Band bottom of a centred rectangular array of antidots with plane group c2mm

A particle in the infinite continuum has H = −∇²/(4π²) + V. The cell is spanned by perpendicular vectors of lengths 1 and 1.5, with the extra translation (1/2, 1/2). With centres in fractional coordinates, V = 2.5 in a disc of radius 0.09 centred at (0, 1/2); V = 2.5 in a disc of radius 0.14 centred at (0, 0); and V = 0 elsewhere. Bound its least energy E₀.

Bounds are rounded outwards (lower ones down, upper ones up), and each term in a sum's upper bound is rounded up. Percentage widths come from the printed numbers.

The discs fill f = 2×π×0.09²/1.5 ≈ 0.033929 and 2×π×0.14²/1.5 ≈ 0.08210 of the cell. So ⟨V⟩ ≈ 0.29007, its variance is σ² ≈ 0.6410, and 0 ≤ E₀ ≤ 0.291. Wave vectors are listed in the reciprocal basis, so exp(2πi G·r) is periodic for integers G = (h, j) with h + j even, and |G|² = h² + (4/9)j². The ground state is periodic, and every wave but the constant has kinetic energy t = |G|² ≥ 13/9. Temple's bound is ⟨V⟩ − σ²/(13/9 − ⟨V⟩) ≥ −0.266, no better than min V. Capping all those t at 13/9 lowers H to 13/9 + V minus 13/9 times the projector on the constant. So E is a lower bound if 13/9 + V − E is positive, with harmonic mean at least 13/9. At E = 0.109 that mean is 1/(0.033929/(13/9 + 2.391) + 0.0821/(13/9 + 2.391) + 0.883971/(13/9 − 0.109)) ≈ 1.4447.

The Fourier coefficients are V(G) = Σ V f F S, where F = 2J₁(x)/x at x = 2π|G| × radius, and S is the mean of exp(−2πi G·r) over the centres. Let w sum |V(G)|² over a set of equivalent G, so that by Parseval the w total σ². Off the constant, H ≥ t, so by the Schur complement any E below 13/9 with Σ w/(t − E) ≤ ⟨V⟩ − E is a lower bound. Try E = 0.114, with F and w calculated from unrounded values:

G | count | t | x | F | S | w | w/(t − 0.114) ≤
(1, 1) | 4 | 13/9 | 0.68, 1.06 | 0.943, 0.867 | −1, 1 | 0.03831 | 0.0288
(0, 2) | 2 | 16/9 | 0.75, 1.17 | 0.931, 0.838 | 1, 1 | 0.1259 | 0.0757
(2, 0) | 2 | 4 | 1.13, 1.76 | 0.848, 0.660 | 1, 1 | 0.08604 | 0.0222
(1, 3) | 4 | 5 | 1.26, 1.97 | 0.813, 0.588 | −1, 1 | 0.0107 | 0.0022
(2, 2) | 4 | 52/9 | 1.36, 2.11 | 0.786, 0.536 | 1, 1 | 0.1249 | 0.0221
(0, 4) | 2 | 64/9 | 1.51, 2.35 | 0.741, 0.453 | 1, 1 | 0.04859 | 0.0070
(3, 1) | 4 | 85/9 | 1.74, 2.70 | 0.667, 0.326 | −1, 1 | 0.000426 | 0.0001
(2, 4) | 4 | 100/9 | 1.88, 2.93 | 0.617, 0.248 | 1, 1 | 0.04267 | 0.0039

The remaining 0.1635, or 26% of σ², has t ≥ 109/9 and adds at most 0.0137. The total, 0.1757, is under ⟨V⟩ − E ≥ 0.1760, so E₀ ≥ 0.114, which beats 0.109.

Now keep all waves below t = Λ, and write [g] for a function's matrix in them. Schur's bound subtracts ([V²] − [V]²)/(Λ − E) from [V]. Capping the kinetic energy at Λ replaces [V] by [1/(Λ + V − E)]⁻¹ − Λ + E, since a positive g is at least [1/g]⁻¹. Either way, E is a lower bound if t plus that matrix has no eigenvalue below E.

waves | Λ | Ritz (upper) | Schur | capped | width/(⟨V⟩ − E₀) | time
1 | 13/9 | 0.30 | −0.12 | 0.10 | 194% | 4 ms
7 | 4 | 0.216 | 0.135 | 0.162 | 52% | 5 ms
23 | 100/9 | 0.1905 | 0.1803 | 0.1813 | 8.9% | 7 ms
69 | 277/9 | 0.1875 | 0.1854 | 0.1855 | 1.9% | 16 ms
201 | 85 | 0.18700 | 0.18652 | 0.18653 | 0.46% | 76 ms
597 | 256 | 0.186852 | 0.186764 | 0.186765 | 0.084% | 0.9 s

So 0.186765 ≤ E₀ ≤ 0.186852. The table's percentages take ⟨V⟩ − E₀ as 0.103218. From 69 waves on, the width falls about as Λ^−1.5. The Ritz state has kinetic energy 0.067, and 1.9% and 2.8% of its weight in the two sets of discs, which fill 3.4% and 8.2%.

Second-order perturbation theory has Σw/t ≈ 0.0265 + 0.0708 + 0.0215 + 0.0021 + 0.0216 + 0.0068 + 5×10⁻⁵ + 0.0038, plus at most 0.0135. Its energy, in [0.123, 0.137], is provably too low.

At other strengths:

V scaled by | ⟨V⟩ | capped, one wave | E₀ from 201 waves
−1 | −0.290 | −1.363 | [−0.5701, −0.5683]
0.25 | 0.073 | 0.051 | [0.0637, 0.0639]
1 | 0.290 | 0.109 | [0.18653, 0.18700]
4 | 1.160 | 0.148 | [0.3584, 0.3612]